The scattering parameter of the finite-range potential 1 + r in two dimensions, |m| = 1, bounded by its Born series

In the continuum in two dimensions, H = −∇² + g v(r) (ħ = 1, mass ½), with v(r) = 1 + r for r < 1 and v = 0 beyond. At zero energy and |m| = 1 the radial function R approaches r − a/r. How tightly do N Born terms confine a at g = −2 and g = 20, and what changes with |m| = 2?

Bounds are rounded outwards (lower ones down, upper ones up), as is the limit on the eigenvalues x, but coefficients in formulas go to the nearest. Percentages, except shares of μ, come from the printed numbers.

Expand R/r = Σ(−g)ⁿfₙ from the free solution f₀ = 1. Later orders are bounded and solve −fₙ₊₁″ − 3fₙ₊₁′/r = v fₙ with fₙ₊₁′(1) = −2fₙ₊₁(1). Then a = m₀g − m₁g² + m₂g³ − …, with mₙ = fₙ₊₁(1).

v f₀ = 1 + r
f₁ = 5/12 − r²/8 − r³/15
m₀ = 9/40 = 0.225
v f₁ = 5/12 + 5r/12 − r²/8 − 23r³/120 − r⁴/15
f₂ = 1919/14400 − 5r²/96 − r³/36 + r⁴/192 + 23r⁵/4200 + r⁶/720
m₁ = 11/168 ≈ 0.06547619
v f₂ = 1919/14400 + 1919r/14400 − 5r²/96 − 23r³/288 − 13r⁴/576 + 359r⁵/33600 + 173r⁶/25200 + r⁷/720
f₃ = 10267/254016 − 1919r²/115200 − 1919r³/216000 + 5r⁴/2304 + 23r⁵/10080 + 13r⁶/27648 − 359r⁷/2116800 − 173r⁸/2016000 − r⁹/71280
m₂ = 5196931/266112000 ≈ 0.01952911
m₃ = 4853399/830269440, m₄ ≈ 0.001750730, m₅ ≈ 0.0005243875, m₆ ≈ 0.0001570697

These are moments of a positive measure μ on the eigenvalues x of the Birman–Schwinger kernel K = √v (−∇²)⁻¹ √v, and a = ∫ g dμ/(1 + gx). Here Tr K = 5/12 ≈ 0.41667, which exceeds each x, so 0 < x < 1/2.4. For g > −2.4, Jensen's inequality for dμ shows that (9g/40)/(1 + 55g/189) is below a for repulsion and above it for attraction. For x dμ it gives a ≤ 9g/40 − (11g²/168)/(1 + 0.298263g). For (1 − 2.4x)dμ, whose mean is (m₁ − 2.4m₂)/(m₀ − 2.4m₁) ≈ 0.274198, it gives a ≥ 0.198457g/(1 + 0.274198g) + 0.0265431g/(1 + 5g/12). With m₀m₂ − m₁² ≈ 0.00010692, m₀m₃ − m₁m₂ ≈ 0.000036562 and m₁m₃ − m₂² ≈ 1.3595×10⁻⁶, the two-point Gauss rule sharpens the first formula to (9g/40 + 0.0114643g²)/(1 + 0.341958g + 0.0127154g²). Decimals are shown rounded, while these formulas, the Born sums and the bounds use unrounded ones. The tables use such rules for N moments, fixing nodes at the ends of the range as needed (Radau, Lobatto), and gaps are relative to a as found by direct integration.

At g = −2 the sector has no bound state, since 2 < 2.4:
N | Born sum | lower | upper | gap
1 | −0.4500 | −2.70 | −0.45 | 204%
2 | −0.7119 | −2.03 | −1.076 | 87%
3 | −0.8681 | −1.198 | −1.0991 | 9.0%
4 | −0.9617 | −1.1113 | −1.101367 | 0.90%
5 | −1.018 | −1.10153 | −1.10139470 | 0.012%
6 | −1.051 | −1.1014001 | −1.101395618 | 0.00041%
Direct integration (uncertified) gives −1.101395625, so the four-term sum misses by 13% and the Gauss rule by 0.0026%.

At g = 20 the series diverges, its radius being below m₀/m₁ ≈ 3.436:
N | Born sum | lower | upper | gap
1 | 4.500 | 0.482 | 4.50 | 570%
2 | −21.69 | 0.659 | 1.694 | 147%
3 | 134.5 | 0.669 | 0.740 | 10%
4 | −800.7 | 0.7029 | 0.733 | 4.3%
5 | 4802 | 0.7031 | 0.70499 | 0.27%
6 | −28760 | 0.704508 | 0.70492 | 0.058%
7 | 172300 | 0.704511 | 0.7045346 | 0.0033%
Direct integration (uncertified) gives 0.7045313, so the upper bound has 95% of the slack at N = 4. The hard sphere's a ≤ 1 beats the upper bound up to N = 2.

With |m| = 2, R approaches r² − a/r², R/r² = Σ(−g)ⁿfₙ, f₀ = 1 and −fₙ₊₁″ − 5fₙ₊₁′/r = v fₙ with fₙ₊₁′(1) = −4fₙ₊₁(1):
v f₀ = 1 + r
f₁ = 5/24 − r²/12 − r³/21
m₀ = 13/168 ≈ 0.07738095
v f₁ = 5/24 + 5r/24 − r²/12 − 11r³/84 − r⁴/21
f₂ = 299/10080 − 5r²/288 − 5r³/504 + r⁴/384 + 11r⁵/3780 + r⁶/1260
m₁ = 1051/120960 ≈ 0.008688823
v f₂ = 299/10080 + 299r/10080 − 5r²/288 − 55r³/2016 − 59r⁴/8064 + 667r⁵/120960 + r⁶/270 + r⁷/1260
f₃ = 76417/20321280 − 299r²/120960 − 299r³/211680 + 5r⁴/9216 + 11r⁵/18144 + 59r⁶/483840 − 667r⁷/9313920 − r⁸/25920 − r⁹/147420
m₂ = 93517/90810720 ≈ 0.001029801
m₃ ≈ 0.0001235085
Now Tr K = 5/24 ≈ 0.20833 and Tr K² = 107/6720 ≈ 0.015923, so 0 < x < 1/7.9. For g > −7.9, 0.0174872g/(1 + 0.0633226g) + 0.0598938g/(1 + 10g/79) ≤ a ≤ 13g/168 − (1051g²/120960)/(1 + 0.118520g). At g = −2 that is −0.200440 ≤ a ≤ −0.200315, around the integrated −0.20035792, a gap of 0.062% instead of 9.0%. The Gauss rule (13g/168 + 0.00256276g²)/(1 + 0.145405g + 0.00301880g²) gives a ≤ −0.20035750. Numerically, the largest x is 1/8.305 instead of 1/3.339, and its share of μ 91% instead of 97%.